Contact forces on a line: energy bounds for ABCD with masses 2 : 3 : 4 : 1

Particles on a continuous line, at zero total momentum, have H = Σpᵢ²/2mᵢ − Σgᵢⱼ δ(xᵢ − xⱼ), with ħ = 1, masses m_A = 2, m_B = 3, m_C = 4 and m_D = 1, and couplings g_AB = 3, g_AC = 2, g_AD = 0, g_BC = 2, g_BD = 2 and g_CD = 4. Bound the bottom E of the spectrum of ABCD, and test its stability.

Bounds given as decimals are rounded outwards (lower ones down, upper ones up), and decimal values of ε down. Percentages come from the printed numbers.

Pairs. If the kinetic energy is shared out as Σaᵢⱼpᵢⱼ², with pᵢⱼ conjugate to xᵢ − xⱼ, each attractive pair contributes at least −g²/4a. With μ the reduced mass, the naive a = 1/(6μ) drops the pairs' overall motion, and Hall and Post's a = (mᵢ + mⱼ)/(2μΣm) does not. Their optimized version also mixes spectators' momenta into each pᵢⱼ (particles are numbered alphabetically). Percentages are gaps to the best upper bound, relative to its size.
The attractive pairs AB, AC, BC, BD and CD get a = (5/36, 1/8, 7/72, 2/9, 5/24) and E ≥ −81/5 − 8 − 72/7 − 9/2 − 96/5 = −4073/70 (115%), or a = (5/24, 9/40, 49/240, 4/15, 5/16) and E ≥ −54/5 − 40/9 − 240/49 − 15/4 − 64/5 ≥ −36.70 (35%). With p₁₂ = (p₁ − p₂)/2 − (11/96)p₃ − (1/6)p₄, p₁₃ = (p₁ − p₃)/2 − (5/49)p₂ − (27/98)p₄, p₂₃ = (p₂ − p₃)/2 + (1/76)p₁ − (11/76)p₄, p₂₄ = (p₂ − p₄)/2 + (3/10)p₁ + (31/160)p₃ and p₃₄ = (p₃ − p₄)/2 + (47/138)p₁ + (7/23)p₂, the shares can be a = (0.2905, 0.2044, 0.1745, 0.2507, 0.4711), rounded down, and E ≥ −30.85 (14%).

Orderings. Cut space into the orderings of the particles, and split each contact's g into shares y and y′ for the two orderings that meet there. In one ordering, give the particles numbers u that step up by y from left to right. Completing the squares |∂ᵢΨ + 2mᵢuᵢΨ|², with Σmu shifted to 0, absorbs those shares and leaves the energy ε = −2[Σmu² − (Σmu)²/Σm], so E ≥ min ε. One choice is y = g/2. Another is Barta's, 2mᵢuᵢ = −∂ᵢ ln ψ for ψ = exp(−Σκᵢⱼ|xᵢ − xⱼ|) with κ = μg, and then ε is ψ's local energy. Mirror images are counted together.
Here κ = 18/5 (AB), 8/3 (AC), 0 (AD), 24/7 (BC), 3/2 (BD) and 16/5 (CD).
ordering | ε for y = g/2 | 2mu from ψ | its ε
ABCD | −159/5 | −94/15, −93/70, 304/105, 47/10 | −22.21
ABDC | −63 | −94/15, −93/70, −17/10, 976/105 | −313/14
ACBD | −81/5 | −94/15, −416/105, 387/70, 47/10 | −27.92
ACDB | −249/5 | −94/15, −416/105, 17/10, 597/70 | −25.35
ADBC | −69/5 | −94/15, −47/10, 117/70, 976/105 | −2249/70
ADCB | −141/5 | −94/15, −47/10, 256/105, 597/70 | −2361/70
BACD | −153/4 | −597/70, 14/15, 304/105, 47/10 | −733/30
BADC | −861/20 | −597/70, 14/15, −17/10, 976/105 | −1721/70
BCAD | −12 | −597/70, −256/105, 94/15, 47/10 | −2361/70
BDAC | −69/5 | −597/70, −17/10, 14/15, 976/105 | −1721/70
CABD | −161/5 | −976/105, −14/15, 387/70, 47/10 | −1901/70
CBAD | −429/20 | −976/105, −117/70, 94/15, 47/10 | −2249/70
Halving is limited by ABDC, where u = (0, 3/2, 5/2, 9/2) and E ≥ −2[94 − 25²/10] = −63 (132%). Barta's choice is limited by ADCB, and gives E ≥ −2361/70 (24%).

Best shares. Maximizing min ε, with y + y′ ≥ g at each contact, is a convex problem, whose solution is rounded here. The last column compares its multipliers with the orderings' probabilities in the best one-term trial state, each rounded so that they add up to 1.
ordering | y | ε | probability
ABCD | 1.45, 0.734, 2.107 | −27.21 | 0.138 / 0.152
ABDC | 1.357, −0.211, 1.893 | −27.20 | 0.068 / 0.075
ACBD | 1.158, 1.266, 1.557 | −27.22 | 0.122 / 0.125
ACDB | 0.951, 1.61, 0.443 | −27.21 | 0.066 / 0.068
ADBC | −0.609, 2.211, 0.975 | −27.19 | 0.063 / 0.056
ADCB | −0.744, 2.39, 1.025 | −27.21 | 0.074 / 0.062
BACD | 1.55, 0.426, 1.96 | −27.20 | 0.107 / 0.114
BADC | 1.643, −0.94, 2.04 | −27.22 | 0.052 / 0.056
BCAD | 1.114, 1.574, 0.744 | −27.20 | 0.097 / 0.085
BDAC | 0.759, 0.94, 1.049 | −27.22 | 0.041 / 0.046
CABD | 0.842, 1.317, 1.241 | −27.20 | 0.084 / 0.084
CBAD | 0.886, 1.683, 0.609 | −27.23 | 0.088 / 0.077
So E ≥ −27.23, and with six decimals in y, E ≥ −27.204 (0.31%, 0.1 s).

Upper bounds. The state exp(−Σ c × gap between neighbours) is continuous if each rate c depends only on the two groups that the gap separates, and an ordering then has weight Π1/c, as does its mirror image.
Barta's ψ has c = 94/15 (A|BCD), 597/70 (B|ACD), 976/105 (C|ABD), 47/10 (D|ABC), 319/42 (AB|CD), 358/35 (AC|BD) and 329/30 (AD|BC), and the weighted mean of its unrounded ε gives E ≤ −26.94. Rates (6.4, 8.6, 9.5, 4.7, 8.2, 10, 11) give −26.998, and a sum of six such terms gives −27.120 (4.6 s).

Result. The same method bounds the fragments, whose energies are the break-up thresholds. For the whole cluster, −27.204 ≤ E ≤ −27.120. The thresholds obey E(ABC) ≥ −15.258, E(BCD) ≥ −14.667, E(CD) + E(AB) ≥ −11.800 and E(ACD) ≥ −9.198, and the rest are no lower than the last, so ABCD is stable by at least 11.